A ground-state bootstrap for a spin-½ chain with XIZ, ZIX, XXX and XX terms

Each site n ∈ ℤ has a spin ½, with Pauli matrices Xₙ, Yₙ, Zₙ, and

H = Σₙ [XₙZₙ₊₂ + ZₙXₙ₊₂ − 0.5 XₙXₙ₊₁Xₙ₊₂ − 2 XₙXₙ₊₁].

Without a trial state, bound ⟨XₙXₙ₊₁Xₙ₊₂⟩ and the energy per site, e, in every translation-invariant ground state.

Bounds are rounded outwards (lower ones down, upper ones up). Widths and percentages come from the printed bounds.

A ground state is stationary and no local operator A can lower its energy, so ⟨[H, A]⟩ = 0 and ⟨A†[H, A]⟩ ≥ 0. Here

[H, Xₙ] = 2i(Xₙ₋₂Yₙ + YₙXₙ₊₂),
[H, Yₙ] = 2i(−2Xₙ₋₁Zₙ − 2ZₙXₙ₊₁ − Xₙ₋₂Xₙ + Zₙ₋₂Zₙ − XₙXₙ₊₂ + ZₙZₙ₊₂ − 0.5Xₙ₋₂Xₙ₋₁Zₙ − 0.5Xₙ₋₁ZₙXₙ₊₁ − 0.5ZₙXₙ₊₁Xₙ₊₂),
[H, Zₙ] = 2i(2Xₙ₋₁Yₙ + 2YₙXₙ₊₁ − Zₙ₋₂Yₙ − YₙZₙ₊₂ + 0.5Xₙ₋₂Xₙ₋₁Yₙ + 0.5Xₙ₋₁YₙXₙ₊₁ + 0.5YₙXₙ₊₁Xₙ₊₂).

A semidefinite program over locally translation-invariant density matrices on four spins gives only ⟨XₙXₙ₊₁Xₙ₊₂⟩ ≥ −1. Each line adds one equation, or the real part of one inequality, rescaled and with its strings translated to the origin. It was picked for its gain and brevity, from up to 12 violated ones tried at that step. Its value at the previous optimum and the program's new bound follow.
- A = X₁Y₂: ⟨4Z₁ + Z₁X₂ + X₁Z₃ + 2X₁X₂X₃ + 4X₁Z₂X₃ − 2Y₁Y₂X₃ − 2Z₁X₂Z₃ + 2X₁X₂X₄ − 2X₁Z₂Z₄ − 2X₁Y₃Y₄ + X₁Z₂X₃X₄⟩ = 0 (was −2.00), and now ⟨XₙXₙ₊₁Xₙ₊₂⟩ ≥ −0.973.
- A = Z₁ − iY₁X₂: ⟨2X₁ − 8X₁X₂ − 2X₁Z₂ + 4X₁X₃ + 4X₁Z₃ + 4Z₁X₃ − 2Z₁X₄ − 3X₁X₂X₃ + X₁X₂X₄⟩ ≤ −4 (was 5.83), and now ⟨XₙXₙ₊₁Xₙ₊₂⟩ ≥ −0.830.
- A = 2X₁ + iY₁: ⟨16X₁ + 8X₁X₂ − 12X₁Z₃ − 12Z₁X₃ + 3X₁X₂X₃⟩ ≥ 0 (was −4.96), and now ⟨XₙXₙ₊₁Xₙ₊₂⟩ ≥ −0.752.
- A = Y₁X₂: ⟨4Z₁ + X₁Z₂ + Z₁X₃ + 2X₁X₂X₃ − 2X₁Y₂Y₃ + 4X₁Z₂X₃ − 2Z₁X₂Z₃ − 2Y₁Y₂X₄ + 2X₁X₃X₄ − 2Z₁Z₃X₄ + X₁X₂Z₃X₄⟩ = 0 (was −1.00), and now ⟨XₙXₙ₊₁Xₙ₊₂⟩ ≥ −0.738.

Starting afresh from ⟨XₙXₙ₊₁Xₙ₊₂⟩ ≤ 1:
- A = X₁Y₂: ⟨4Z₁ + Z₁X₂ + X₁Z₃ + 2X₁X₂X₃ + 4X₁Z₂X₃ − 2Y₁Y₂X₃ − 2Z₁X₂Z₃ + 2X₁X₂X₄ − 2X₁Z₂Z₄ − 2X₁Y₃Y₄ + X₁Z₂X₃X₄⟩ = 0 (was 2.00), and now ⟨XₙXₙ₊₁Xₙ₊₂⟩ ≤ 0.951.
- A = Z₁Y₂ + iZ₁Z₂: ⟨4X₁ − 4Z₁ − 7X₁X₂ + 5X₁Z₃ + 5Z₁X₃ + 2X₁X₂X₃ − 2X₁X₂Z₃ − 2Z₁X₃X₄ + X₁X₂X₃X₄⟩ ≤ 0 (was 2.94), and now ⟨XₙXₙ₊₁Xₙ₊₂⟩ ≤ 0.910.
- A = 3X₂ − iX₁Y₂: ⟨4X₁X₂ + 24X₁Z₃ + 24Z₁X₃ + 12X₁X₄ − 3X₁X₂X₃⟩ ≤ 0 (was 3.43), and now ⟨XₙXₙ₊₁Xₙ₊₂⟩ ≤ 0.894.
- A = Y₁X₂: ⟨4Z₁ + X₁Z₂ + Z₁X₃ + 2X₁X₂X₃ − 2X₁Y₂Y₃ + 4X₁Z₂X₃ − 2Z₁X₂Z₃ − 2Y₁Y₂X₄ + 2X₁X₃X₄ − 2Z₁Z₃X₄ + X₁X₂Z₃X₄⟩ = 0 (was 0.66), and now ⟨XₙXₙ₊₁Xₙ₊₂⟩ ≤ 0.891.

Starting afresh from e ≤ 2.620:
- A = Z₂ − 3iX₁Y₂: ⟨6X₁ − 40X₁X₂ − 6Z₁X₂ + 12X₁X₃ + 28X₁Z₃ + 28Z₁X₃ − 6X₁Z₄ − 15X₁X₂X₃ + 3X₁X₃X₄⟩ ≤ −12 (was 74.48), and now e ≤ 0.189.
- A = Y₁Y₂ − 3Z₁Z₂: ⟨40X₁X₂ − 6X₁Z₂ − 6Z₁X₂ + 24X₁X₃ − 22X₁Z₃ − 22Z₁X₃ − 6X₁Z₄ − 6Z₁X₄ + 10X₁X₂X₃ + 3X₁X₂X₄ + 3X₁X₃X₄⟩ ≥ 0 (was −19.34), and now e ≤ −0.007.
- A = Z₁ − iY₁X₂: ⟨2X₁ − 8X₁X₂ − 2X₁Z₂ + 4X₁X₃ + 4X₁Z₃ + 4Z₁X₃ − 2Z₁X₄ − 3X₁X₂X₃ + X₁X₂X₄⟩ ≤ −4 (was 0.01), and now e ≤ −0.214.

The state may be averaged over complex conjugation and over the Pauli strings that commute with H, which settles many equations. With the remaining ones that fit the window (for single strings A within it), and the inequalities of all A on k adjacent spins, the bounds are as follows. Widths are those of e, relative to the estimate |e| ≈ 2.85007 from the trial state below.

spins | k | equations | ⟨XₙXₙ₊₁Xₙ₊₂⟩ | e | width / |e| | time
3 | 1 | 1 | −0.924 to 1 | −2.914 to 0.143 | 107% | 0.06 s
4 | 2 | 5 | −0.695 to 0.857 | −2.892 to −0.619 | 80% | 0.1 s
5 | 3 | 22 | −0.596 to 0.833 | −2.8518 to −1.136 | 60% | 2 s
6 | 3 | 92 | −0.596 to 0.833 | −2.851 to −1.180 | 59% | 28 s

A matrix-product state of bond dimension 16 has ⟨XₙXₙ₊₁Xₙ₊₂⟩ = 0.8316 and proves e ≤ −2.85007. On five spins:

conditions | ⟨XₙXₙ₊₁Xₙ₊₂⟩
equations only | −0.950 to 0.877
equations, k = 1 | −0.677 to 0.869
equations, k = 2 | −0.604 to 0.834
equations, k = 3 | −0.596 to 0.833
e ≤ −2.85007 only | 0.806 to 0.851
equations, k = 3, e ≤ −2.85007 | 0.8254 to 0.8320

The interval from commutators, of width 1.429, is 32 times wider than the one from the trial energy, of width 0.045. On five spins positivity alone gives e ≥ −2.8518, and commutators add nothing to these digits. Without a trial state, the best bounds are −0.596 ≤ ⟨XₙXₙ₊₁Xₙ₊₂⟩ ≤ 0.833 and −2.851 ≤ e ≤ −1.180. They come from the first table's row for six spins. The programs' certificates are not printed.